Energy bounds for the spin-½ Heisenberg chain with bonds from the substitution A → ABBB, B → AA

An infinite chain has spins Sₙ of length ½ (ħ = 1). A bond of type A adds 0.25 Sₙ·Sₙ₊₁ to H, and one of type B adds Sₙ·Sₙ₊₁. The letters are those of the infinite word that A → ABBB, B → AA generates. Bound the ground-state energy per site, e.

Bounds are rounded outwards (lower ones down, upper ones up). Gaps come from the printed bounds.

The word begins ABBBAAAAAAABBBABBBABBBAB. The letter counts transform by [[1, 2], [3, 0]], with leading eigenvalue 3, so A and B have frequencies 1/2 and 1/2. Counting longer words in the substituted ones gives theirs likewise. Share each term equally among the windows of three spins that hold it. H is the sum of the windows' operators, so e is at least the mean of their lowest levels.

bonds | frequency | operator | lowest level
AA | 1/3 | 0.125 S₁·S₂ + 0.125 S₂·S₃ | −0.125
AB | 1/6 | 0.125 S₁·S₂ + 0.5 S₂·S₃ | −(5 + 2√13)/32 ≈ −0.3816
BA | 1/6 | 0.5 S₁·S₂ + 0.125 S₂·S₃ | −(5 + 2√13)/32 ≈ −0.3816
BB | 1/3 | 0.5 S₁·S₂ + 0.5 S₂·S₃ | −0.5

So e ≥ −0.3356.

On four spins equal shares give −0.3443. Shares may depend on the word, if they still add up along the chain. These optimized and rounded ones do better:

bonds | frequency | operator | lowest level
AAA | 5/18 | 0.1 S₁·S₂ + 0.1 S₂·S₃ + 0.05 S₃·S₄ | −(5 + 2√7)/80 ≈ −0.1286
AAB | 1/18 | 0.1 S₁·S₂ + 0.2 S₂·S₃ + 0.2 S₃·S₄ | −(5 + 2√7)/40 ≈ −0.2573
ABB | 1/6 | 0.5 S₂·S₃ + 0.3 S₃·S₄ | −(4 + √19)/20 ≈ −0.4179
BAA | 1/18 | 0.2 S₁·S₂ + 0.1 S₂·S₃ + 0.05 S₃·S₄ | −(7 + 2√19)/80 ≈ −0.1965
BAB | 1/9 | 0.2 S₁·S₂ + 0.2 S₂·S₃ + 0.2 S₃·S₄ | −(3 + 2√3)/20 ≈ −0.3232
BBA | 1/6 | 0.3 S₁·S₂ + 0.5 S₂·S₃ + 0.05 S₃·S₄ | −(17 + 2√79)/80 ≈ −0.4347
BBB | 1/6 | 0.3 S₁·S₂ + 0.4 S₂·S₃ + 0.3 S₃·S₄ | −(5 + 2√7)/20 ≈ −0.5146

So e ≥ −0.3248.

On five spins equal shares give −0.3227. These optimized and rounded ones do better:

bonds | frequency | operator | lowest level
AAAA | 2/9 | 0.04 S₁·S₂ + 0.08 S₂·S₃ + 0.08 S₃·S₄ + 0.05 S₄·S₅ | −0.1172
AAAB | 1/18 | 0.04 S₁·S₂ + 0.08 S₂·S₃ + 0.02 S₃·S₄ + 0.02 S₄·S₅ | −0.0809
AABB | 1/18 | 0.04 S₁·S₂ + 0.06 S₂·S₃ + 0.1 S₃·S₄ + 0.06 S₄·S₅ | −0.1230
ABBB | 1/6 | 0.12 S₁·S₂ + 0.64 S₂·S₃ + 0.44 S₃·S₄ + 0.24 S₄·S₅ | −0.7183
BAAA | 1/18 | 0.02 S₁·S₂ + 0.04 S₂·S₃ + 0.1 S₃·S₄ + 0.05 S₄·S₅ | −0.1012
BABB | 1/9 | 0.12 S₃·S₄ + 0.06 S₄·S₅ | −(9 + 6√3)/200 ≈ −0.0970
BBAA | 1/18 | 0.06 S₁·S₂ + 0.1 S₂·S₃ + 0.04 S₃·S₄ + 0.03 S₄·S₅ | −0.1108
BBAB | 1/9 | 0.06 S₁·S₂ + 0.12 S₂·S₃ | −(9 + 6√3)/200 ≈ −0.0970
BBBA | 1/6 | 0.24 S₁·S₂ + 0.44 S₂·S₃ + 0.64 S₃·S₄ + 0.13 S₄·S₅ | −0.7196

So e ≥ −0.3104.

From above, cut the chain into blocks in symmetrized ground states, so that cut bonds average to zero. For example, open blocks have ground energies −0.188 for A, −0.750 for B, −0.404 for AAA, −0.948 for AAB, −1.135 for ABB, −1.506 for BAB and −1.616 for BBB. Optimized cuts give e ≤ −0.281 for blocks of up to 2 spins, −0.3021 for 4, −0.3039 for 6, −0.3043 for 8, −0.3050 for 10, −0.3051 for 12 and −0.3053 for 14. With up to six, the main blocks are BBB (67% of the spins) and AAAAA (33%). After 6 substitutions A and B become blocks of 862 and 596 spins that tile the chain with the frequencies of A and B. On them, matrix-product states of bond dimension 16 have energies of at most −251.09 and −194.66, so the mean energy over the mean length gives e ≤ −0.3057.

In the optimized lower bounds below, each window may pass to the next any operator on their common spins, which can beat the shares printed above. A gap is the distance to −0.3057, as a fraction of |e| ≈ 0.3057.

spins | words | equal shares | gap | optimized | gap | time
3 | 4 | −0.3356 | 9.8% | −0.3356 | 9.8% | 0.1 s
4 | 7 | −0.3443 | 13% | −0.3227 | 5.6% | 0.3 s
5 | 9 | −0.3227 | 5.6% | −0.3098 | 1.3% | 0.4 s
6 | 11 | −0.326 | 6.6% | −0.3090 | 1.1% | 1 s
7 | 13 | −0.318 | 4.0% | −0.3075 | 0.59% | 2 s
8 | 16 | −0.319 | 4.4% | −0.3071 | 0.46% | 12 s

Hence −0.3071 ≤ e ≤ −0.3057. The lower bound comes from the optimized windows of eight spins in this table, by a separate certificate that is not printed.